Onsager's bound for 360 fermions with twelve internal states around a charge 360

In atomic units and in the continuum, 360 fermions of unit mass, each with twelve internal states, around a fixed charge 360 have H = Σ (pᵢ²/2 − 360/rᵢ) + Σ 1/rᵢⱼ, with 64620 pairs. Bound the lowest energy E.

Final and intermediate bounds are rounded outwards (lower ones down, upper ones up), with their coefficients rounded in the safe direction. Gaps and percentages come from the printed numbers.

1. Bare shells. The repulsion is positive and can be dropped. The levels −64800/n², with 12n² places each, fill as 12, 48, 108, 192, so E ≥ −64800·(12 + 48/4 + 108/9 + 192/16) ≥ −3111000.

2. Screened shells. Let v = δ/(e^(δr) − 1). Lowering the centrifugal 1/r² to v² + δv makes −360v solvable (Eckart), with levels −(360/n − nδ/2)²/2 for all ℓ < n. Once n²δ ≥ 720 a level counts as 0, which is higher. Their filled sum is at least
S = −6(360 − δ/2)² − 24(180 − δ)² − 54(120 − 3δ/2)² − 96(90 − 2δ)² = −3110400 + 64800δ − 531δ².
A cloud with potential Q(1/r − v) turns p²/2 − 360/r into Q/360 of the screened operator plus 1 − Q/360 of the bare one, and each is filled separately.

3. One kernel for everything. The kernel w = 1/r − v has a positive Fourier transform (Mathieu's inequality), and w(0) = δ/2. So the w-energy of 360 unit charges and a central −Q, self-energies included, isn't negative: Σ 1/rᵢⱼ ≥ QΣ w(rᵢ) − (360 + Q²)δ/4. Here and below, the rows show the best Q from a scan of integers, and a few others.
Q = 180: E ≥ (1/2)S − (1/2)·3111000 − (360/4 + 32400/4)δ ≥ −3111000 + 24210δ − 265.5δ², at least −2560000 for δ = 46.
Q = 240: E ≥ (2/3)S − (1/3)·3111000 − (360/4 + 57600/4)δ ≥ −3111000 + 28710δ − 354δ², at least −2529000 for δ = 41.
Q = 360: E ≥ S − (360/4 + 129600/4)δ ≥ −3111000 + 32310δ − 531δ², at least −2620000 for δ = 30.

4. Onsager's inequality. The kernel (1 − e^(−μr))/r < 1/r is positive definite, and completing its square about a potential u(r)/r with u(0) = 0 gives Σ 1/rᵢⱼ ≥ Σ u(rᵢ)/rᵢ − ½∫(u′² + u″²/μ²)dr − 180μ. For u = Q(1 − rv) the integral term is Q²(δ + δ³/(5μ²))(15 − π²)/36, and (15 − π²)/36 < 1/7. The best μ/δ is near (Q²/3150)^(1/3).
Q = 180, μ = 2.2δ: E ≥ (1/2)S − (1/2)·3111000 − (32400/7 + 32400/(35·2.2²) + 360·2.2/2)δ ≥ −3111000 + 27180δ − 265.5δ², at least −2416000 for δ = 51.
Q = 270, μ = 2.8δ: E ≥ (3/4)S − (1/4)·3111000 − (72900/7 + 72900/(35·2.8²) + 360·2.8/2)δ ≥ −3111000 + 37410δ − 398.3δ², at least −2233000 for δ = 47.
Q = 360, μ = 3.5δ: E ≥ S − (129600/7 + 129600/(35·3.5²) + 360·3.5/2)δ ≥ −3111000 + 45350δ − 531δ², at least −2143000 for δ = 43.

5. A trial state. For this bound, take the filling 1s¹² 2p³⁶ 2s¹² 3d⁶⁰ 3s¹² 3p³⁶ 4f⁸⁴ 4s¹² 4p³⁶ 4d⁶⁰, which needn't be the atom's own. Average over determinants and drop exchange. By Newton's theorem each pair repels by at most ⟨1/r⟩ of its later member, so each subshell sees a point charge Z* and can be hydrogenic. Within a nodeless one there is a further factor 1 − C(4n, 2n)/16ⁿ, at most 5/8 for 1s, 0.73 for 2p, 0.78 for 3d and 0.81 for 4f. Some combination of hydrogenic 3d and 4d is orthogonal to the 3d already chosen, and serves as 4d with energy at most −Z*²/32; likewise for 2s, 3s, 3p, 4s and 4p.
1s¹²: Z* = 360 − 5.5·5/8 = 356.5625, energy −12·356.5625²/2 ≤ −762820
2p³⁶: Z* = 360 − 12 − 17.5·0.73 = 335.225, energy −36·335.225²/8 ≤ −505691
2s¹²: Z* = 360 − 48 − 5.5 = 306.5, energy −12·306.5²/8 ≤ −140913
3d⁶⁰: Z* = 360 − 60 − 29.5·0.78 = 276.99, energy −60·276.99²/18 ≤ −255744
3s¹²: Z* = 360 − 120 − 5.5 = 234.5, energy −12·234.5²/18 ≤ −36660
3p³⁶: Z* = 360 − 132 − 17.5 = 210.5, energy −36·210.5²/18 ≤ −88620
4f⁸⁴: Z* = 360 − 168 − 41.5·0.81 = 158.385, energy −84·158.385²/32 ≤ −65850
4s¹²: Z* = 360 − 252 − 5.5 = 102.5, energy −12·102.5²/32 ≤ −3939
4p³⁶: Z* = 360 − 264 − 17.5 = 78.5, energy −36·78.5²/32 ≤ −6932
4d⁶⁰: Z* = 360 − 300 − 29.5 = 30.5, energy −60·30.5²/32 ≤ −1744
The sum is −1868913, and rounding up, E ≤ −1868000.

Result: −2143000 ≤ E ≤ −1868000. Relative to the trial state's total binding, 1868000, the gaps are 66.5% (no repulsion), 35.4% (Onsager, one kernel) and 14.7% (Onsager). Screening with Q = 360 closes 77.9% of the first gap.

Uncertified slack: at Q = 360 and δ = 43 the true one-particle levels are 1s¹² −57291, 2s¹² −9385, 2p³⁶ −9234, 3s¹² −1540, 3p³⁶ −1408, 3d⁶⁰ −1128, 4s¹² −8.0, with 180 left near zero. They sum to about −1269480, against S ≈ −1305819, so step 2 loses 36339. A numerical mean field with exchange gives −1967259, which is 99259 below the trial bound. That leaves 139402 of the gap 275000 to Onsager's step and that estimate's own error.

Second case. 360 fermions of unit mass, each with twelve internal states, around a fixed charge 396 have H = Σ (pᵢ²/2 − 396/rᵢ) + Σ 1/rᵢⱼ, with 64620 pairs.

1. Bare shells. The levels −78408/n², with 12n² places each, fill as 12, 48, 108, 192, so E ≥ −78408·(12 + 48/4 + 108/9 + 192/16) ≥ −3764000.

2. Screened shells. Their filled sum is at least
S = −6(396 − δ/2)² − 24(198 − δ)² − 54(132 − 3δ/2)² − 96(99 − 2δ)² = −3763584 + 71280δ − 531δ².

3. One kernel for everything.
Q = 180: E ≥ (5/11)S − (6/11)·3764000 − (360/4 + 32400/4)δ ≥ −3764000 + 24210δ − 241.4δ², at least −3157000 for δ = 50.
Q = 240: E ≥ (20/33)S − (13/33)·3764000 − (360/4 + 57600/4)δ ≥ −3764000 + 28710δ − 321.9δ², at least −3124000 for δ = 45.
Q = 360: E ≥ (10/11)S − (1/11)·3764000 − (360/4 + 129600/4)δ ≥ −3764000 + 32310δ − 482.8δ², at least −3224000 for δ = 33.

4. Onsager's inequality. The kernel (1 − e^(−μr))/r < 1/r is positive definite, and completing its square about a potential u(r)/r with u(0) = 0 gives Σ 1/rᵢⱼ ≥ Σ u(rᵢ)/rᵢ − ½∫(u′² + u″²/μ²)dr − 180μ. The best μ/δ is near (Q²/3150)^(1/3).
Q = 180, μ = 2.2δ: E ≥ (5/11)S − (6/11)·3764000 − (32400/7 + 32400/(35·2.2²) + 360·2.2/2)δ ≥ −3764000 + 27180δ − 241.4δ², at least −2999000 for δ = 56.
Q = 270, μ = 2.8δ: E ≥ (15/22)S − (7/22)·3764000 − (72900/7 + 72900/(35·2.8²) + 360·2.8/2)δ ≥ −3764000 + 37410δ − 362.1δ², at least −2798000 for δ = 52.
Q = 360, μ = 3.5δ: E ≥ (10/11)S − (1/11)·3764000 − (129600/7 + 129600/(35·3.5²) + 360·3.5/2)δ ≥ −3764000 + 45350δ − 482.8δ², at least −2700000 for δ = 47.
Q = 396, μ = 3.7δ: E ≥ S − (156816/7 + 156816/(35·3.7²) + 360·3.7/2)δ ≥ −3764000 + 47880δ − 531δ², at least −2685000 for δ = 45.

5. A trial state.
1s¹²: Z* = 396 − 5.5·5/8 = 392.5625, energy −12·392.5625²/2 ≤ −924631
2p³⁶: Z* = 396 − 12 − 17.5·0.73 = 371.225, energy −36·371.225²/8 ≤ −620136
2s¹²: Z* = 396 − 48 − 5.5 = 342.5, energy −12·342.5²/8 ≤ −175959
3d⁶⁰: Z* = 396 − 60 − 29.5·0.78 = 312.99, energy −60·312.99²/18 ≤ −326542
3s¹²: Z* = 396 − 120 − 5.5 = 270.5, energy −12·270.5²/18 ≤ −48780
3p³⁶: Z* = 396 − 132 − 17.5 = 246.5, energy −36·246.5²/18 ≤ −121524
4f⁸⁴: Z* = 396 − 168 − 41.5·0.81 = 194.385, energy −84·194.385²/32 ≤ −99187
4s¹²: Z* = 396 − 252 − 5.5 = 138.5, energy −12·138.5²/32 ≤ −7193
4p³⁶: Z* = 396 − 264 − 17.5 = 114.5, energy −36·114.5²/32 ≤ −14749
4d⁶⁰: Z* = 396 − 300 − 29.5 = 66.5, energy −60·66.5²/32 ≤ −8291
The sum is −2346992, and rounding up, E ≤ −2346000.

Result: −2685000 ≤ E ≤ −2346000. Relative to the trial state's total binding, 2346000, the gaps are 60.4% (no repulsion), 33.2% (Onsager, one kernel) and 14.5% (Onsager). Screening with Q = 396 closes 76.1% of the first gap.

Uncertified slack: at Q = 396 and δ = 45 the true one-particle levels are 1s¹² −69751, 2s¹² −11705, 2p³⁶ −11539, 3s¹² −2080, 3p³⁶ −1933, 3d⁶⁰ −1623, 4s¹² −41, with 180 left near zero. They sum to about −1585296, against S ≈ −1631259, so step 2 loses 45963. A numerical mean field with exchange gives −2468782, which is 122782 below the trial bound. That leaves 170255 of the gap 339000 to Onsager's step and that estimate's own error.